Temple's bound by hand for the lowest Pᵉ level of charges −2, −3, +12 with masses 3, 1, ∞

Particles 1, 2 and 3 have charges −2, −3, +12 and masses 3, 1, ∞, and move in continuous space. With ħ = 1,
H = p₁²/6 + p₂²/2 − 24/r₁ − 36/r₂ + 6/r₁₂,
where r₁ and r₂ are measured from particle 3.
The Pᵉ sector has L = 1 and even parity. It has no s orbitals, so its continuum starts at E∞ = −216, the 2p energy of the pair (1, 3). Enclose its lowest level E₁ with a single exponential, relative to the binding energy B = E∞ − E₁.

Bounds are rounded outwards (lower ones down, upper ones up). Gaps and the final percentages come from the printed numbers.

The next level. Removing the positive term 6/r₁₂ lowers the first levels to −378 (2p2p), −288 (2p3p) and −258 (3p2p). On 2p2p and 2p3p, r₁₂ has the matrix D ≈ [0.15746, −0.045107; −0.045107, 0.35586], and by Cauchy–Schwarz 1/r₁₂ is at least the operator that is D⁻¹ on them and 0 elsewhere (Bazley's projection). Adding 6D⁻¹ to their energies gives [−338.459, 5.012; 5.012, −270.504], with eigenvalues −338.83 and −270.14. 3p2p and the higher states stay put, so, rounding down, E₂ ≥ −270.2. With no level in between, (H − E₁)(H + 270.2) ≥ 0, which is Temple's E₁ ≥ ⟨H⟩ − σ²/(−270.2 − ⟨H⟩) for a state with ⟨H⟩ < −270.2 and variance σ².

An uncorrelated function. Take φ = A exp(−35.5r₁ − 16.5r₂), with wⱼ = xⱼ + iyⱼ, A = w₁z₂ − z₁w₂ and θᵢ the angle at particle i:
Hφ/φ = −2077/6 − 1/(3r₁) − 3/r₂ + 6/r₁₂.
Here ⟨1/r₁⟩ = 17.75, ⟨1/r₂⟩ = 8.25 and ⟨1/r₁₂⟩ ≈ 7.11658, so ⟨H⟩ ≈ −346.1667 − 5.9167 − 24.7500 + 42.6995 = −334.1339, which rounds up to −334.133. Also ⟨1/r₁₂²⟩ ≈ 63.8593, ⟨1/r₁²⟩ = 5041/12, ⟨1/(r₁r₁₂)⟩ ≈ 131.855, ⟨1/r₂²⟩ = 90.75 and ⟨1/(r₂r₁₂)⟩ ≈ 70.6218. The covariances of 1/r₁, 1/r₂ and 1/r₁₂ are
[105, 0, 5.54; 0, 22.7, 11.9; 5.54, 11.9, 13.2].
Weighted by the coefficients in Hφ/φ, the diagonal gives 11.7 + 204.3 + 475.2 and the cross terms −450.6, so σ² ≈ 240.6. Subtracting 240.6/63.933 gives −337.90 ≤ E₁ ≤ −334.133.

A correlated function. Take φ = A exp(−36r₁ − 17.5r₂ + 1.35r₁₂):
Hφ/φ = −370.34 − 1/r₂ + 2.4/r₁₂ + 16.2 cos θ₁ + 23.625 cos θ₂.
Here ⟨1/r₂⟩ ≈ 8.1639, ⟨1/r₁₂⟩ ≈ 6.9224, ⟨cos θ₁⟩ ≈ 0.42208 and ⟨cos θ₂⟩ ≈ 0.86827, so ⟨H⟩ ≈ −370.3400 − 8.1639 + 16.6138 + 6.8377 + 20.5129 = −334.5395, which rounds up to −334.539. The covariances of 1/r₂, 1/r₁₂, cos θ₁ and cos θ₂ are
[22.660, 11.598, 0.64436, −0.49224; 11.598, 12.335, −0.15157, −0.31181; 0.64436, −0.15157, 0.16343, −0.017323; −0.49224, −0.31181, −0.017323, 0.032000].
Weighted by the coefficients in Hφ/φ, the diagonal gives 22.7 + 71.0 + 42.9 + 17.9 and the cross terms −113.7, so σ² ≈ 40.8. Subtracting 40.8/64.339 gives −335.174 ≤ E₁ ≤ −334.539.

For scale, a separate calculation with 91 Hylleraas terms gives −334.697756 ≤ E₁ ≤ −334.697680, whose upper end gives B ≈ 119. These are several choices of exp(−αr₁ − βr₂ + γr₁₂), some tuned on a coarse grid:
choice | α, β, γ | E₁ ≤ | σ² | E₁ ≥ | gap/B
hydrogenic | 36, 18, 0 | −332.222 | 539 | −340.92 | 0.073
tuned for ⟨H⟩ at γ = 0 | 35, 16, 0 | −334.272 | 252.6 | −338.22 | 0.033
tuned for Temple at γ = 0 | 35.5, 16.5, 0 | −334.133 | 240.6 | −337.90 | 0.032
tuned for ⟨H⟩ | 35.5, 17, 1.1 | −334.611 | 51.4 | −335.410 | 0.0067
tuned for Temple | 36, 17.5, 1.35 | −334.539 | 40.8 | −335.174 | 0.0053
exact cusps | 36, 18, 2.25 | −334.279 | 131 | −336.33 | 0.017

One more term, ψ = (1 + t f) A exp(−36r₁ − 17.5r₂ + 1.35r₁₂), with t chosen for the lower bound:
f | t | E₁ ≤ | σ² | E₁ ≥ | gap/B
r₁₂² | −0.7 | −334.448 | 42.6 | −335.112 | 0.0056
r₁r₂ cos θ₃ | 2.6 | −334.581 | 28.4 | −335.023 | 0.0037
(r₁ − r₂)² | 0.83 | −334.582 | 35.1 | −335.128 | 0.0046
r₂² | 1.2 | −334.5989 | 35.4 | −335.149 | 0.0046
The table leaves out f = r₁₂, r₁r₂, r₁, r₂ and (r₁₂ − r₂), each of which removes under 3% of the lower bound's error. For f = r₁r₂ cos θ₃, in Lehmann's form, E₁ ≥ −270.2 + ‖(H + 270.2)ψ‖²/⟨ψ|H + 270.2|ψ⟩ ≈ −270.2 − (4180.34 − 8.77698t + 1.10975t²)/(64.3395 − 0.0190637t − 0.00552143t²), which at t = 2.6 is at least −335.023.

Measured from −334.697680, that function's upper bound is 0.098% of B higher and its lower bound 0.27% lower, against 36% without repulsion. Bazley's small matrix itself gives E₁ ≥ −338.9, which is 3.5% lower.